Three strictly correlated electrons in a row of two model atoms

On a continuous line, the density ρ is a sum of normalized peaks, with weights 2 for exp(−|x|) and 1 for exp(−|x − 6|). Pairs at distance d repel with w = exp(−d/5)/d. V is the least mean repulsion of any plan, a joint distribution of the three positions with density ρ.

Bounds on the repulsion are rounded outwards (lower ones down, upper ones up), but the terms of a sum to the nearest. Gaps come from the printed numbers.

Let N(x) be the mean number to the left of x. For falling, convex w, Seidl's plan is optimal (Colombo, De Pascale and Di Marino): draw t uniformly from (0, 1), and put the electrons where N(x) = t, t + 1 and t + 2. It keeps the count in every interval as steady as whole numbers allow. Here the electrons' territories meet at x = 0.00 and 3.35.

To bound its energy, cut t into K equal slices. Since w is convex, a pair's mean repulsion in a slice is at least w at its mean distance (Jensen), and at most the chord of w there, drawn across all distances that the positions' ranges allow (w at the least, if they are unbounded). For K = 5, with the chords from unrounded positions:
t | ranges of the positions | mean positions | repulsion ≥ | ≤
0 to 0.2 | −∞ to −1.61, 0.00 to 0.22, 3.35 to 5.11 | −2.611, 0.106, 4.405 | 0.2138 + 0.0350 + 0.0985 ≥ 0.347 | 0.637
0.2 to 0.4 | −1.61 to −0.92, 0.22 to 0.51, 5.11 to 5.78 | −1.224, 0.358, 5.485 | 0.4607 + 0.0390 + 0.0700 ≥ 0.569 | 0.635
0.4 to 0.6 | −0.92 to −0.51, 0.51 to 0.91, 5.78 to 6.23 | −0.701, 0.695, 6.006 | 0.5418 + 0.0390 + 0.0651 ≥ 0.645 | 0.710
0.6 to 0.8 | −0.51 to −0.22, 0.91 to 1.58, 6.23 to 6.92 | −0.36, 1.21, 6.53 | 0.4653 + 0.0366 + 0.0649 ≥ 0.566 | 0.632
0.8 to 1 | −0.22 to 0.00, 1.58 to 3.35, 6.92 to ∞ | −0.11, 2.29, 7.92 | 0.2578 + 0.0250 + 0.0576 ≥ 0.340 | 0.502

Averaging over the slices, with the last upper bound standing for V in gap/V:
K | V ≥ | V ≤ | gap/V | time
1 | 0.455 | no bound | – | 0.01 s
2 | 0.457 | 1.304 | 168% | 0.01 s
5 | 0.4934 | 0.6232 | 26% | 0.02 s
20 | 0.5043 | 0.5150 | 2.1% | 0.07 s
100 | 0.50541 | 0.50617 | 0.15% | 0.3 s
500 | 0.505501 | 0.505568 | 0.013% | 1 s

The dual certificate is the Kantorovich potential u, whose slope at x is the leftward force from the other electrons when one is at x. With u(−∞) = 0, uncertified and from unrounded positions:
x | ρ | N(x) | the others | u′ | u
−4 | 0.018 | 0.018 | 0.0, 3.6 | 0.060 | 0.143
−3 | 0.050 | 0.050 | 0.0, 4.0 | 0.106 | 0.223
−2 | 0.14 | 0.136 | 0.1, 4.8 | 0.216 | 0.375
−1 | 0.37 | 0.368 | 0.5, 5.7 | 0.469 | 0.706
0 | 1.0 | 1.001 | −6.7, 3.4 | 0.062 | 1.113
1 | 0.37 | 1.635 | −0.5, 6.3 | −0.431 | 0.753
2 | 0.14 | 1.874 | −0.1, 7.4 | −0.180 | 0.459
3 | 0.075 | 1.975 | 0.0, 9.0 | −0.077 | 0.340
4 | 0.086 | 2.049 | −3.0, 0.0 | −0.064 | 0.268
5 | 0.19 | 2.177 | −1.7, 0.2 | −0.046 | 0.214
6 | 0.50 | 2.498 | −0.7, 0.7 | −0.039 | 0.172
7 | 0.18 | 2.815 | −0.2, 1.7 | −0.036 | 0.135
8 | 0.068 | 2.932 | −0.1, 2.5 | −0.031 | 0.101
9 | 0.025 | 2.975 | 0.0, 3.0 | −0.024 | 0.073

Moving the peaks, with their shapes fixed (K = 200):
centres | V ≥ | V ≤
0, 3 | 0.79711 | 0.79747
0, 4.5 | 0.59984 | 0.60014
0, 9 | 0.43165 | 0.43189
0, 12 | 0.40771 | 0.40794